Weighted cluster bounds for the periodic Anderson model on the chain at n = 2

Spin-½ electrons move on an infinite one-dimensional lattice. Each site i also has a second orbital, labelled i′. The bonds are j–(j+1). Each site has two bonds.

  H = −Σ_bonds t T_ij + Σ_sites [U₂ d_i′ + ε′ n_i′ − v T_ii′],

with T_ij = Σ_σ (c†_iσ c_jσ + h.c.), n_i = n_i↑ + n_i↓ and d_i = n_i↑ n_i↓. Here t = 1, U₂ = 2, ε′ = −0.5 and v = 1.5. There are n = 2 electrons per site, and e is the ground-state energy per site. How well do clusters of 2 to 4 sites, and stars, bound e from below?

Bounds are rounded outwards (lower ones down, upper ones up), and levels are rounded down unless marked “about”. Unless stated otherwise, gaps and percentages come from the printed numbers.

Single bonds. Sharing each site's terms equally among its bonds writes H as a sum of two-site operators h.
  1 per cell: h = −T_12 − 0.75(T_11′ + T_22′) + (d_1′ + d_2′) − 0.25(n_1′ + n_2′). With N = 0 to 8 electrons the lowest levels are 0, −0.625 − 0.375√5 ≥ −1.4636, −2.9006, −3.4254, −3.6922, −3.1157, −2.2158, 0.125 − 0.125√37 ≥ −0.6354 and 1.
A bond holds N = 4 on average, and that level lies on the levels' lower convex hull, so e ≥ −3.6922.

Stars. Give each site its own terms, with μ = 0.2, and half of each of its bonds. Its neighbours then enter through a single orbital 2, with hopping ½√(Σt²).
  Σt² = 2 × 1², so h = −√0.5 T_12 − 1.5 T_11′ + 2 d_1′ − 0.7 n_1′ − 0.2 n_1, with lowest levels 0, −2.0761, −3.8049, −3.8083, −3.7482, −2.0904 and 0.2 for N = 0 to 6.
So e ≥ −3.8083 + 0.2 × 2 = −3.4083.

Upper bounds come from trial states. Uncorrelated sites, filled at random so as to minimize just the on-site terms, have energy about −3.07083. A Hartree–Fock state with no appreciable local spins and about equal densities on all sites gives e ≤ −3.33505. Matrix-product states of bond dimension 16, 40 and 100 give e ≤ −3.38194, −3.38329 and −3.38330. A gap is the distance from a lower bound to −3.38330, relative to the energy −3.07083 + 3.38330 = 0.31247 gained over the uncorrelated sites.

Anderson's clusters. Averaging a ground state over the lattice's symmetries keeps its energy and gives equivalent terms equal means. So if a cluster operator h has the same total coefficient, for each type of term, as one cell of H − μ Σ (n_i + n_i′), then e − 2μ = ⟨h⟩, which is at least the lowest level λ of h over all sectors of particle number and Sᶻ. Each bound has its own best μ, and a cluster's means refer to a mixture of the lowest states of h with the right density. The table gives the lower bound on e when each total is shared equally, and when the shares are optimized.
row | sites | bonds | largest sector | equal weights | optimized | gap | seconds
(a) | 0 1 2 | 2 | 400 | −3.52754 | −3.40089 | 5.6% | 0.4
(b) | 0 1 2 3 | 3 | 4900 | −3.47945 | −3.39158 | 2.6% | 8
Optimized, (a) with 3 sites beats every equal-weight row.

Number the sites as listed, from 1. Row (a) has bonds 12 23. In its certificate, at μ = 0.3, h is the sum over rows of the coefficient times the average of the operators.
operators | equal share | mean at equal shares (uncertified) | optimized coefficient, rounded
T_ii′, total −1.5:
  T_11′, T_33′ | 2/3 | 1.76 | −0.04
  T_22′ | 1/3 | 1.56 | −1.46
d_i′, total 2:
  d_1′, d_3′ | 2/3 | 0.16 | 0.03
  d_2′ | 1/3 | 0.15 | 1.97
n_i′, total −0.8:
  n_1′, n_3′ | 2/3 | 0.91 | −0.01
  n_2′ | 1/3 | 0.92 | −0.79
n_i, total −0.3:
  n_1, n_3 | 2/3 | 1.10 | −0.02
  n_2 | 1/3 | 1.07 | −0.28
The terms that leave no choice add −(T_12 + T_23)/2.
With 0, 1, 2, … electrons the lowest levels are about 0.00, −2.12, −3.89, −3.93, −3.960, −3.986, −4.001, −3.985, −3.965, −3.94, −3.89, −2.35, −0.20. The proved minimum gives e ≥ −4.00097 + 0.3 × 2 = −3.40097. A separate certificate, not shown, has less rounded coefficients, and its own minimum over all particle numbers gives −3.40089. Equal weights let ⟨T_11′⟩ exceed ⟨T_22′⟩ by 0.20, and the optimum brings both to about 1.73.

Reweighting (a) gains 0.12665, or 88% of its gap at equal weights. By the unrounded bounds of separate runs, reweighting only T_ii′ gives 46% of that gain, only n_i′ with n_i gives under 1% and only d_i′ gives under 1%. Reweighting all but T_ii′ gives 1%, all but n_i′ with n_i gives 64% and all but d_i′ gives 50%.

The gap 0.01759 of (a) splits among the terms of H by the difference of their uncertified means:
term | coefficient per site | mean in the bound | in the best trial state | part of the gap
T_ii′ | −1.5 | 1.73379 | 1.77073 | −0.05541
T_ij | −1 | 0.64932 | 0.58844 | 0.06088
d_i′ | 2 | 0.14911 | 0.15684 | 0.01546
n_i′ | −0.5 | 0.89820 | 0.90487 | −0.00334

Result: −3.39158 ≤ e ≤ −3.38330, a gap of 2.6%. The lower bound comes from row (b), by a separate certificate that is not shown. The best mean-field energy found, −3.33505, is too high by 0.04825 to 0.05653.